Eight pairs in 16 levels of a triaxial oscillator, with a coupling of finite range in energy

A grain has 16 twofold levels at ε₁, …, ε₁₆ = 0, 1.8, 4.1, 4.7, 5.2, 7, 7.5, 9.3, 9.8, 10.3, 10.9, 11.6, 12.2, 12.7, 14.5, 15. With b_i† creating a pair in level i and n_i = b_i†b_i = 0 or 1, H = Σ 2ε_i n_i − Σ G_ij b_i†b_j, where G_ij = 1.6 for |i − j| ≤ 4 and 0 beyond. Bound the lowest energy E of 16 electrons that are all paired (12,870 states).

Bounds are rounded outwards (lower ones down, upper ones up). Gaps come from the printed numbers.

The best single filling of eight levels gives E ≤ 79.2 − 12.8 = 66.4. Second-order perturbation theory lowers that by 1.6²/1 + 1.6²/2 + 1.6²/3.2 + 1.6²/4.6 + … (10 terms) ≈ 7.710, to 58.690, which the bounds below show to be over E. ⟨H⟩ is linear in the positive matrix P_ij = ⟨b_i†b_j⟩ of trace 8, and a single pair's energies are ≥ −4.27, 1.38, 4.57, 8.09, …, so E ≥ 8·(−4.27) = −34.16. Yang's cap of 8·9/16 = 9/2 on P's eigenvalues gives E ≥ (9/2)·(−4.27) + (7/2)·1.38 ≥ −14.39.

Projected BCS gives E ≤ 50.774 and diagonalization gives E ≤ 50.294, a gain of 16.106 on the single filling, and gaps are shares of that. Minimizing ⟨H⟩ under more and more conditions that every state obeys (⪰ 0 marks a Gram matrix) gives lower bounds:
(1) P ⪰ 0, ⟨n_i⟩ ≤ 1 and Σ⟨n_i⟩ = 8 (136 moments, 5 s): E ≥ −12.970, gap 393%. This optimum has |P(1,2)| = 1.00, above √((1 − ⟨n₁⟩)(1 − ⟨n₂⟩)) = √((1 − 1.00)(1 − 1.00)), which (2) forbids.
(2) Holes, ⟨b_i b_j†⟩ ⪰ 0 (136 moments, 50 ms): E ≥ 29.861, gap 127%.
(3) Positive density matrices for all 120 sets of two levels (256 moments, 0.3 s): E ≥ 29.861, no gain to these digits.
(4) ⟨n_i n_j⟩ ⪰ 0 and Σ_j ⟨n_i n_j⟩ = 8⟨n_i⟩ (256 moments, 0.3 s): E ≥ 47.483, gap 17%. This optimum violates (5), with the eigenvalue −0.13 at k = 10.
(5) The 32 matrices ⟨m b_i†b_j + (1 − m) b_j b_i†⟩ ⪰ 0, with m = n_k or 1 − n_k and i, j ≠ k (256 moments, 0.5 s): E ≥ 47.625, gap 17%.
(6) Both halves of (5) separately, with Σ_(k≠i,j) ⟨n_k b_i†b_j⟩ = 7 P_ij for i ≠ j (1,936 moments, 5 s): E ≥ 47.759, gap 16%.
At (5), dropping (2) gives 47.359, (3) gives 32.165 and (4) gives 42.786.

Some of the moments at some of these optima (uncertified), beside the trial states':
optimum | (1) | (2) | (4) | (6) | projected BCS | diagonalization
⟨n₁⟩ | 1.00 | 0.94 | 0.98 | 0.98 | 0.99 | 0.99
⟨n₅⟩ | 1.00 | 0.50 | 0.72 | 0.74 | 0.80 | 0.79
⟨n₆⟩ | 1.00 | 0.50 | 0.60 | 0.61 | 0.65 | 0.64
⟨n₇⟩ | 0.97 | 0.50 | 0.57 | 0.57 | 0.60 | 0.59
⟨n₈⟩ | 0.43 | 0.50 | 0.45 | 0.45 | 0.45 | 0.45
⟨n₉⟩ | 0.28 | 0.50 | 0.42 | 0.42 | 0.42 | 0.42
⟨n₁₀⟩ | 0.17 | 0.50 | 0.40 | 0.40 | 0.38 | 0.38
⟨n₁₁⟩ | 0.09 | 0.50 | 0.39 | 0.36 | 0.33 | 0.34
⟨n₁₂⟩ | 0.04 | 0.50 | 0.32 | 0.32 | 0.26 | 0.27
⟨n₁₆⟩ | 0.0009 | 0.08 | 0.04 | 0.04 | 0.03 | 0.03
P(8,1) | 0.66 | 0.17 | 0.07 | 0.07 | 0.06 | 0.06
P(8,7) | 0.65 | 0.50 | 0.31 | 0.29 | 0.27 | 0.27
P(8,9) | 0.35 | 0.50 | 0.33 | 0.31 | 0.28 | 0.27
P(8,10) | 0.27 | 0.50 | 0.22 | 0.28 | 0.27 | 0.27
P(8,16) | 0.02 | 0.20 | 0.07 | 0.08 | 0.09 | 0.08
P's top eigenvalue | 8.00 | 6.30 | 2.89 | 2.94 | 2.89 | 2.86

In all, E is 47.759 to 50.294, with the lower bound from step (6), whose own certificate isn't printed. Other sectors are bounded by separate runs of step (6) and of the trial states. A single electron added to level 9 blocks it and brings ε = 9.8, for an energy of 63.479 to 65.513, while 8 pairs have 47.759 to 50.294 and 9 have 64.603 to 67.176. The first minus the mean of the other two, an odd–even difference, is 4.744 to 9.332, so an unpaired electron in this level costs energy.